Order of two Bloch levels at Γ in a hexagonal lattice with space group P312

A particle in the infinite continuum has H = −∇² + V, with

V = 0.2 C₁ − 0.2 C₂
C₁ = sin x − sin y − sin(x − y)
C₂ = cos(2x − y + z) + cos(x − 2y − z) + cos(x + y − z)

The coordinates are the phases bᵢ·r of the cell's reciprocal basis, so ∇² = ∂x² + ∂x∂y + ∂y² + 0.5∂z², with energies in units of ħ²b₁²/2m. Reciprocal vectors G = (h, j, l) have integer entries, and |G|² = h² + hj + j² + 0.5l².

At Bloch vector k = (0, 0, 0), sector A is even under (x, y, z) → (−x + y, −x, z) and (−x + y, y, −z). Sector B is even under (−x + y, −x, z), and odd under (−x + y, y, −z). Bound their lowest levels, E_A and E_B, and Δ = E_B − E_A.

Bounds are rounded outwards (lower ones down, upper ones up). Percentages, and bounds on Δ for this V, come from the printed numbers.

Term by term V ≥ −(0.2×3 + 0.2×3) = −1.2, and subdividing the cell proves V ≥ v = −1.12.

Sector A has symmetrized waves of kinetic energy 0, 0.5, 1, …, of which nine are needed.

function | kinetic energy t | mean square
f₁ = 1 | 0 | 1
f₂ = cos x + cos y + cos(x − y) | 1 | 3/2
f₃ = sin x − sin y − sin(x − y) | 1 | 3/2
f₄ = [sin x − sin y − sin(x − y)] cos z | 1.5 | 3/4
f₅ = cos(2x − y) + cos(x − 2y) + cos(x + y) | 3 | 3/2
f₆ = cos(2x − y + z) + cos(x − 2y − z) + cos(x + y − z) | 3.5 | 3/2
f₇ = cos 2x + cos 2y + cos(2x − 2y) | 4 | 3/2
f₈ = [sin 2x − sin 2y − sin(2x − 2y)] cos z | 4.5 | 3/4
f₉ = sin(3x − 2y + z) − sin(3x − y + z) + sin(2x − 3y − z) − sin(2x + y − z) − sin(x − 3y − z) + sin(x + 2y − z) | 7.5 | 3

C₁f₁ = f₃
C₂f₁ = f₆
Vf₁ = 0.2 f₃ − 0.2 f₆
C₁f₃ = (3/2) f₁ − f₂ + f₅ − (1/2) f₇
C₂f₃ = f₄ − f₈ − (1/2) f₉
Vf₃ = 0.3 f₁ − 0.2 f₂ − 0.2 f₄ + 0.2 f₅ − 0.1 f₇ + 0.2 f₈ + 0.1 f₉

So f₁ has energy θ = 0, and squared couplings (after normalization) w₃ = 0.2²×(3/2) = 0.06 and w₆ = 0.2²×(3/2) = 0.06. Orthogonal to f₁ and f₃, H ≥ t + v ≥ 0.5 − 1.12 = −0.62. So E = −0.621 is a lower bound if the Schur complement of H − E on f₁ and f₃ is nonnegative. Each other function lowers that by at most the product of its couplings over t + v − E, which leaves [[a, b], [b, c]], with
a = 0.621 − 0.06/3.001 ≥ 0.601
c = 2.4315 − 0.06/0.501 − 0.03/1.001 − 0.06/2.501 − 0.015/3.501 − 0.03/4.001 − 0.03/7.001 ≥ 2.2417
b = 0.3
As a > 0 and ac ≥ b², E_A ≥ −0.621. From above, f₁ + u f₃ has energy (0.6 u + 1.5 u²)/(1 + 1.5 u²), and u = −0.19 gives E_A ≤ −0.056.

Sector B starts at t = 0.5, 1.5, 1.5, …, of which twelve are needed.

function | t | mean square
g₁ = sin z | 0.5 | 1/2
g₂ = [sin x − sin y − sin(x − y)] sin z | 1.5 | 3/4
g₃ = [cos x + cos y + cos(x − y)] sin z | 1.5 | 3/4
g₄ = sin(2x − y) − sin(x − 2y) − sin(x + y) | 3 | 3/2
g₅ = [sin x − sin y − sin(x − y)] sin 2z | 3 | 3/4
g₆ = sin(2x − y + z) − sin(x − 2y − z) − sin(x + y − z) | 3.5 | 3/2
g₇ = sin(2x − y − z) − sin(x − 2y + z) − sin(x + y + z) | 3.5 | 3/2
g₈ = [cos 2x + cos 2y + cos(2x − 2y)] sin z | 4.5 | 3/4
g₉ = sin(2x − y + 2z) − sin(x − 2y − 2z) − sin(x + y − 2z) | 5 | 3/2
g₁₀ = [sin 2x − sin 2y − sin(2x − 2y)] sin 2z | 6 | 3/4
g₁₁ = cos(3x − 2y) − cos(3x − y) − cos(2x − 3y) + cos(2x + y) + cos(x − 3y) − cos(x + 2y) | 7 | 3
g₁₂ = cos(3x − 2y + 2z) − cos(3x − y + 2z) − cos(2x − 3y − 2z) + cos(2x + y − 2z) + cos(x − 3y − 2z) − cos(x + 2y − 2z) | 9 | 3

C₁g₁ = g₂
C₂g₁ = −(1/2) g₄ + (1/2) g₉
Vg₁ = 0.2 g₂ + 0.1 g₄ − 0.1 g₉
C₁g₂ = (3/2) g₁ − g₃ + (1/2) g₆ − (1/2) g₇ − (1/2) g₈
C₂g₂ = (1/2) g₅ − (1/2) g₁₀ − (1/4) g₁₁ + (1/4) g₁₂
Vg₂ = 0.3 g₁ − 0.2 g₃ − 0.1 g₅ + 0.1 g₆ − 0.1 g₇ − 0.1 g₈ + 0.1 g₁₀ + 0.05 g₁₁ − 0.05 g₁₂

Here θ = 0.5, and w₂ = 0.2²×(3/2) = 0.06, w₄ = 0.1²×3 = 0.03 and w₉ = 0.1²×3 = 0.03. Keeping g₁ and g₂, with E = 0.325 below 1.5 − 1.12:
a = 0.175 − 0.03/1.555 − 0.03/3.555 ≥ 0.1472
c = 1.7625 − 0.06/0.055 − 0.015/1.555 − 0.06/2.055 − 0.015/3.055 − 0.015/4.555 − 0.015/5.555 − 0.015/7.555 ≥ 0.6198
b = 0.3
As a > 0 and ac ≥ b², E_B ≥ 0.325. From above, g₁ + u g₂ has energy (0.5 + 0.6 u + 2.25 u²)/(1 + 1.5 u²), and u = −0.19 gives E_B ≤ 0.444.

So far 0.381 ≤ Δ ≤ 1.065, which already puts A lower. Now let P project on a sector's n functions of least kinetic energy, listed above or not. Ritz's upper bound ignores the rest. Schur's lower bound keeps the couplings to them, but lowers V to −1.12 among them. Aronszajn's lowers W = V + 1.12 ≥ 0 to WP(PWP)⁻¹PW, and also bounds the second level, which Temple's inequality needs.

sector | n | Ritz (upper) | Schur | Aronszajn | Temple | (upper − best lower)/splitting | time
A | 1 | 0.00 | −0.63 | −0.63 | no bound | 126% | 4 ms
A | 4 | −0.058 | −0.088 | −0.086 | −0.291 | 5.6% | 4 ms
A | 10 | −0.060 | −0.085 | −0.085 | −0.190 | 5.0% | 5 ms
A | 23 | −0.07741 | −0.07777 | −0.07776 | −0.08204 | 0.070% | 6 ms
A | 52 | −0.0777117 | −0.0777168 | −0.0777167 | −0.0778395 | 0.0010% | 11 ms
B | 1 | 0.50 | 0.17 | 0.21 | no bound | 58% | 4 ms
B | 3 | 0.442 | 0.411 | 0.412 | 0.300 | 6.0% | 4 ms
B | 7 | 0.4300 | 0.4203 | 0.4205 | 0.3919 | 1.9% | 4 ms
B | 16 | 0.42308 | 0.42253 | 0.42254 | 0.41958 | 0.11% | 4 ms
B | 37 | 0.4226294 | 0.4226232 | 0.4226232 | 0.4225493 | 0.0012% | 7 ms

Hence 0.5003349 ≤ Δ ≤ 0.5003461, and A is lower. Among all the levels at this k (uncertified), E_A is band 1 and E_B is band 3.

First-order perturbation theory gives Δ = 0.5. Second order gives 0 − 0.06/1 − 0.06/3.5 ≈ −0.077143 for A, which is provably too high, by about 0.11% of |Δ|. For B it gives 0.5 − 0.06/1 − 0.03/2.5 − 0.03/4.5 ≈ 0.421333, which is provably too low, by about 0.26% of |Δ|.

With λV in place of V, the two unrounded second-order sums predict Δ ≈ 0.5 − 0.001524 λ².

λ | predicted | certified Δ
−1 | 0.498 | [0.500, 0.501]
0.25 | 0.500 | [0.499, 0.500]
0.5 | 0.500 | [0.499, 0.500]
1 | 0.498 | [0.500, 0.501]
2 | 0.494 | [0.526, 0.527]
4 | 0.476 | [0.795, 0.796]